Two bosons and an impurity in a one-dimensional trap

Two identical bosons A of mass 4 and an atom B of mass 1 move on a continuous line, each in a harmonic trap with ħ = ω = 1. Pairs repel by gδ(x − x′), with g(AA) = 10 and g(AB) = 3. E is the lowest level of odd parity of the internal motion, without the centre of mass's ½.

Bounds are rounded outwards (lower ones down, upper ones up). Gaps come from the printed numbers.

In mass-scaled coordinates this is a plane oscillator, where a pair of reduced mass μ makes a δ line of strength γ = g√μ: 10√2 = 14.142 for AA and 3√(4/5) = 2.6833 for AB. Each ordering fills a wedge of angle φ, with cos²φ = 2 × (4/5)/4² = 1/10 (71.565°) for AAB and cos²φ = (4/5) × (4/5)/1² = 16/25 (36.870°) for ABA. Free levels are 2, 4, 4, 6, 6, 6, 8, 8, …, and hard cores on all three pairs give 1 + 180°/71.565° in AAB, so 2 ≤ E ≤ 3.516.

In the free state with (1, 0) quanta along and across AA, √π V = 14.142 + 2 × 2.6833 × 1/10 ≈ 14.679, so first order estimates 2 + 14.679/√π = 10.282, beyond even the hard-core value.

Weinstein weakens each line by letting it act on only n Hermite modes. With G their free resolvent, each negative eigenvalue of 1/γ + G(ε) is a level lifted above ε. Take ε = 3.19 and the mode x exp(−x²/2), which leaves 1.69 for the motion across. On one line G = Γ(−0.595)/2Γ(−0.095) = 0.1642. Between lines whose directions differ by θ, √π G = Σⱼ C(2j, j) 4⁻ʲ cos²ʲ⁻¹θ (cos²θ − 2j sin²θ)/(2j + 2 − ε):
AA and AB, θ = 71.565°: √(1/10) × [−1/1.19 − (17/20)/0.81 − (21/160)/2.81 − (53/3200)/4.81 − 0.00194/6.81 + …], so the whole series gives G = −0.3462
AB and the other AB, θ = 180° − 36.870°: −√(16/25) × [−1/1.19 − (1/25)/0.81 − (24/125)/2.81 − (608/3125)/4.81 − 0.161/6.81 + …], so G = 0.4770.
On AA and the normalized sum of the AB modes (whose coupling to AA gains √2), 1/γ + G = [[0.0707 + 0.1642, −0.4896], [−0.4896, 0.3727 + 0.1642 + 0.4770]], with eigenvalues −0.0012 and 1.25. Of one free level under 3.19, none can stay, so E ≥ 3.19. At 3.24, [[0.279, −0.499], [−0.499, 1.045]] lifts zero of one, too few.

Rayleigh–Ritz with polynomials in each wedge's polar coordinates gives upper bounds. Gaps are relative to the shift from 2, about 1.23.
n | trial functions | lower | upper | gap | time
1 | hard cores | 3.19 | 3.52 | 27% | 40 ms
2 | 12 | 3.225 | 3.242 | 1.4% | 50 ms
4 | 40 | 3.22881 | 3.22925 | 0.036% | 60 ms
8 | 84 | 3.229168 | 3.229230 | 0.0050% | 80 ms
16 | 180 | 3.2292197 | 3.2292294 | 0.00079% | 0.17 s
32 | 288 | 3.2292277 | 3.2292294 | 0.00014% | 0.40 s
So 3.2292277 ≤ E ≤ 3.2292294. Eight modes give 2.136 without AA (whose trial ⟨V⟩ is 0.094) and 2.922 without AB (whose trial ⟨V⟩ is 0.118).

The same methods enclose the other low levels of this symmetry.
level | free | bounds (lower at n = 8) | all cores hard
second | 4 | [5.18657, 5.18681] | 3 + 180°/71.565° ≈ 5.515 in AAB
third | 4 | [5.586394, 5.586397] | 1 + 360°/71.565° ≈ 6.030 in AAB
fourth | 6 | [7.15257, 7.15318] | 5 + 180°/71.565° ≈ 7.515 in AAB
fifth | 6 | [7.537068, 7.537082] | 3 + 360°/71.565° ≈ 8.030 in AAB
sixth | 6 | [7.847336, 7.847357] | 1 + 540°/71.565° ≈ 8.546 in AAB

Scaling all couplings:
g(AA), g(AB) | lower at n = 16 | upper
1, 0.3 | 2.5306433 | 2.5306440
5, 1.5 | 3.0575392 | 3.0575451
20, 6 | 3.350663 | 3.350677
100, 30 | 3.477729 | 3.477747